A sum of squares for three coupled anharmonic coordinates

(a) A particle in three dimensions has H = −∇² + V with V = x²z² + y⁴/2 + z⁴/4 + 2x² + xy/2 (ħ²/2m = 1). E₀ is its lowest energy. Enclose E₀ between a sum of squares and a Gaussian.
(b) As in (a), with V = x²z² + 4y⁴ + z⁴/4 + 2x² + xy/2.
(c) As in (a), with V = x²z² + 9y⁴ + z⁴/4 + 2x² + xy/2.

Bounds are rounded outwards (lower ones down, upper ones up). Gaps and percentages come from the rounded numbers as printed.

(a) For any real vector field W, H = ΣAᵢ†Aᵢ + U with Aᵢ = ∂ᵢ + Wᵢ and U = V + div W − |W|². So E₀ ≥ min U.

W = (2x/3, 2y/3, 2z/3) has div W = 2 and |W|² = 4x²/9 + 4y²/9 + 4z²/9, so
  U = x²z² + y⁴/2 + z⁴/4 + 14x²/9 + xy/2 − 4y²/9 − 4z²/9 + 2
    = (1/2)(y² − 25/36)² + (1/4)(z² − 8/9)² + x²z² + (14/9)(x + 9y/56)² + 47y²/224 + 1349/864
and E₀ ≥ 1349/864 > 1.56.

W = (4x/3, 2y/3, 2z/3) has div W = 8/3 and |W|² = 16x²/9 + 4y²/9 + 4z²/9, so
  U = x²z² + y⁴/2 + z⁴/4 + 2x²/9 + xy/2 − 4y²/9 − 4z²/9 + 8/3
    = (1/2)(y² − 7/9)² + (1/4)(z² − 8/9)² + x²z² + (2/9)(x + 9y/8)² + 5y²/96 + 13/6
and E₀ ≥ 13/6 > 2.16.

W = (7x/5 + y/10, x/10 + 4y/5, 3z/5) has div W = 14/5 and |W|² = 197x²/100 + 11xy/25 + 13y²/20 + 9z²/25, so
  U = x²z² + y⁴/2 + z⁴/4 + 3x²/100 + 3xy/50 − 13y²/20 − 9z²/25 + 14/5
    = (1/2)(y² − 7/10)² + (1/4)(z² − 18/25)² + x²z² + (3/100)(x + y)² + y²/50 + 12127/5000
and E₀ ≥ 12127/5000 > 2.42.

Upper bound. Let ψ² be Gaussian with covariance C = [[α, κ, 0], [κ, β, 0], [0, 0, δ]] and mean 0, so that its kinetic energy is tr C⁻¹/4. Here ⟨V⟩ = αδ + 3β²/2 + 3δ²/4 + 2α + κ/2. With α = 1/3, β = 1/2, δ = 1/2 and κ = 0, E₀ ≤ (3/4 + 1/2 + 1/2) + (1/6 + 3/8 + 3/16 + 2/3) = 151/48 < 3.15.

So 2.42 ≤ E₀ ≤ 3.15, a gap of 24% of the zero-point energy (3.09). Numerically (uncertified) E₀ ≈ 3.088. On the same scale the lower bounds 1.56, 2.16 and 2.42 miss it by 49%, 30% and 22%, and the upper by 2.0%.

(b) W = (x, y, z) has div W = 3 and |W|² = x² + y² + z², so
  U = x²z² + 4y⁴ + z⁴/4 + x² + xy/2 − y² − z² + 3
    = 4(y² − 1/4)² + (1/4)(z² − 2)² + x²z² + (x + y/4)² + 15y²/16 + 7/4
and E₀ ≥ 7/4 = 1.75.

W = (4x/3, 5y/3, 2z/3) has div W = 11/3 and |W|² = 16x²/9 + 25y²/9 + 4z²/9, so
  U = x²z² + 4y⁴ + z⁴/4 + 2x²/9 + xy/2 − 25y²/9 − 4z²/9 + 11/3
    = 4(y² − 7/18)² + (1/4)(z² − 8/9)² + x²z² + (2/9)(x + 9y/8)² + 5y²/96 + 232/81
and E₀ ≥ 232/81 > 2.86.

W = (11x/8 + 3y/40, 3x/40 + 13y/8, 5z/8) has div W = 29/8 and |W|² = 1517x²/800 + 9xy/20 + 2117y²/800 + 25z²/64, so
  U = x²z² + 4y⁴ + z⁴/4 + 83x²/800 + xy/20 − 2117y²/800 − 25z²/64 + 29/8
    = 4(y² − 85/256)² + (1/4)(z² − 25/32)² + x²z² + (83/800)(x + 20y/83)² + 33y²/8300 + 49667/16384
and E₀ ≥ 49667/16384 > 3.03.

Upper bound. Here ⟨V⟩ = αδ + 12β² + 3δ²/4 + 2α + κ/2. With α = 1/3, β = 1/4, δ = 1/2 and κ = −1/100, E₀ ≤ (1875/2497 + 2500/2497 + 1/2) + (1/6 + 3/4 + 3/16 + 2/3 − 1/200) < 4.02.

So 3.03 ≤ E₀ ≤ 4.02, a gap of 25% of the zero-point energy (3.93). Numerically (uncertified) E₀ ≈ 3.934. On the same scale the lower bounds 1.75, 2.86 and 3.03 miss it by 56%, 27% and 23%, and the upper by 2.2%.

(c) W = (x, y, z) has div W = 3 and |W|² = x² + y² + z², so
  U = x²z² + 9y⁴ + z⁴/4 + x² + xy/2 − y² − z² + 3
    = 9(y² − 1/9)² + (1/4)(z² − 2)² + x²z² + (x + y/4)² + 15y²/16 + 17/9
and E₀ ≥ 17/9 > 1.888.

W = (4x/3, 2y, 2z/3) has div W = 4 and |W|² = 16x²/9 + 4y² + 4z²/9, so
  U = x²z² + 9y⁴ + z⁴/4 + 2x²/9 + xy/2 − 4y² − 4z²/9 + 4
    = 9(y² − 13/54)² + (1/4)(z² − 8/9)² + x²z² + (2/9)(x + 9y/8)² + 5y²/96 + 1063/324
and E₀ ≥ 1063/324 > 3.280.

W = (11x/8 + y/16, x/16 + 2y, 5z/8) has div W = 4 and |W|² = 485x²/256 + 27xy/64 + 1025y²/256 + 25z²/64, so
  U = x²z² + 9y⁴ + z⁴/4 + 27x²/256 + 5xy/64 − 1025y²/256 − 25z²/64 + 4
    = 9(y² − 121/512)² + (1/4)(z² − 25/32)² + x²z² + (27/256)(x + 10y/27)² + 407y²/1728 + 876807/262144
and E₀ ≥ 876807/262144 > 3.344.

Upper bound. Here ⟨V⟩ = αδ + 27β² + 3δ²/4 + 2α + κ/2. With α = 1/3, β = 1/6, δ = 1/2 and κ = 0, E₀ ≤ (3/4 + 3/2 + 1/2) + (1/6 + 3/4 + 3/16 + 2/3) = 217/48 < 4.521.

So 3.344 ≤ E₀ ≤ 4.521, a gap of 26% of the zero-point energy (4.46). Numerically (uncertified) E₀ ≈ 4.4572. On the same scale the lower bounds 1.888, 3.280 and 3.344 miss it by 58%, 26% and 25%, and the upper by 1.4%.